Quantum bond vibrations in the dianion of [3]radialene, C₆H₆²⁻

In a Su–Schrieffer–Heeger model without Coulomb terms, 8 π electrons in all, each of spin ½, move on 6 carbon atoms, bonded along 1–2–3–4, 2–5–6, 3–5. The one-electron matrix h has −t on each of the 6 bonds, and each t is the coordinate of its own untruncated oscillator, with the potential (t − 1)²/κ and the quantum ω. In units of an unstrained bond's hopping, κ = 0.4 and ω = 0.1. Enclose the ground energy E, counted from the free oscillators' zero-point energy.

Bounds are rounded outwards (lower ones down, upper ones up), and both terms of a bond's energy are rounded so as to lower it. The tables' gaps come from the printed numbers.

At t = 1, det(x + h) = (x² − 2x − 1)(x² + x − 1)². The occupied Hückel levels are −2.414, −0.618, −0.618, 0.414, which give −6.472. A Lewis structure that doubles 1–2, 3–4, at t = 1.4, gives E ≤ −2·2.4 = −4.8.

At any geometry the electrons' energy is at least −tr|X| + 2μ, with X = h − μ, and tr|X| ≤ tr(A + XA⁻¹X)/2 for every matrix A > 0. That is quadratic in the t's, so H lies above a set of softened harmonic oscillators. For μ = 0 and a diagonal A, each atom adds −A/2. A bond gains −ct², with c the mean of 1/A on its two atoms, and its ground energy is −c/(1 − κc) + (ω/2)(√(1 − κc) − 1).
A = 1.8, as in McClelland's bound, gives E ≥ −6·0.9 − 6(0.7143 + 0.006) = −9.7218. Better, take A = 1.3 on the three atoms with one bond and 2.2 on the three atoms with three bonds:
three bonds of type 1–3: c = 175/286, 1 − κc = 108/143, energy −0.8102 − 0.0066
three bonds of type 3–3: c = 5/11, 1 − κc = 9/11, energy −0.5556 − 0.0048
So E ≥ −(3·1.3 + 3·2.2)/2 − 3·0.8168 − 3·0.5604 = −9.3816.

From above, relaxing the bonds to t = 1 + κp, with p the bond order, moves the levels to −2.91, −0.78, −0.78, 0.53, at an elastic cost of 0.707. From the unrounded levels, that determinant gives E ≤ −7.178, and mixing in states with one phonon and one electron–hole pair gives E ≤ −7.196 (20 ms). The unrounded levels' HOMO–LUMO gap goes from 1.204 to 1.443. The tables give upper minus lower bound relative to the upper bound's gain over Hückel, here 0.724. The choice A = |X|, with μ at the Fermi level, makes the inequality exact at one geometry. At the relaxed one its diagonal is 1.52, 1.94, 1.94, 1.52, 1.94, 1.52. The first two rows are worked above, and each later bound is a separate certificate with a full matrix A.
A | E ≥ | gap
a number | −9.7218 | 349%
by number of bonds | −9.3816 | 302%
|X| with every t ≈ 1.22 | −7.241 | 6.2%
|X| at the relaxed geometry | −7.239 | 5.9%
optimized (80 ms) | −7.235 | 5.4%

At the relaxed geometry the comparison potential touches the true one and is convex, so for classical nuclei that geometry is the global minimum (to 10⁻⁶ in energy). The optimized A leaves frequencies of 0.79, 0.79, 0.79, 0.82, 0.82, 0.87 times ω. Against the determinant it loses 0.057, 0.89% of that in the potential's minimum and 99.11% in zero-point energy, while the phonon admixture gains 0.018. Uncertified:
bonds | Hückel p | relaxed t | mean t in the lower bound
1–2, 3–4, 5–6 | 0.60 | 1.24 | 1.24
2–3, 2–5, 3–5 | 0.48 | 1.19 | 1.19

one change | range of relaxed t | E ≥, relaxed A | E ≥, optimized A | E ≤ | gap
ω = 0.03 | as above | −7.197 | −7.196 | −7.184 | 1.7%
ω = 0.3 | as above | −7.359 | −7.344 | −7.225 | 16%
ω = 0.5 | as above | −7.478 | −7.449 | −7.250 | 26%
ω = 1 | as above | −7.778 | −7.700 | −7.297 | 49%
κ = 0.1 | 1.05 to 1.06 | −6.6645 | −6.6637 | −6.6536 | 5.6%
κ = 0.2 | 1.10 to 1.12 | −6.857 | −6.855 | −6.834 | 5.8%
κ = 0.3 | 1.14 to 1.18 | −7.048 | −7.045 | −7.015 | 5.5%
κ = 1.2 | 1.56 to 1.73 | −8.766 | −8.746 | −8.633 | 5.2%
κ = 1.5 | 1.70 to 1.91 | unstable | −9.315 | −9.170 | 5.4%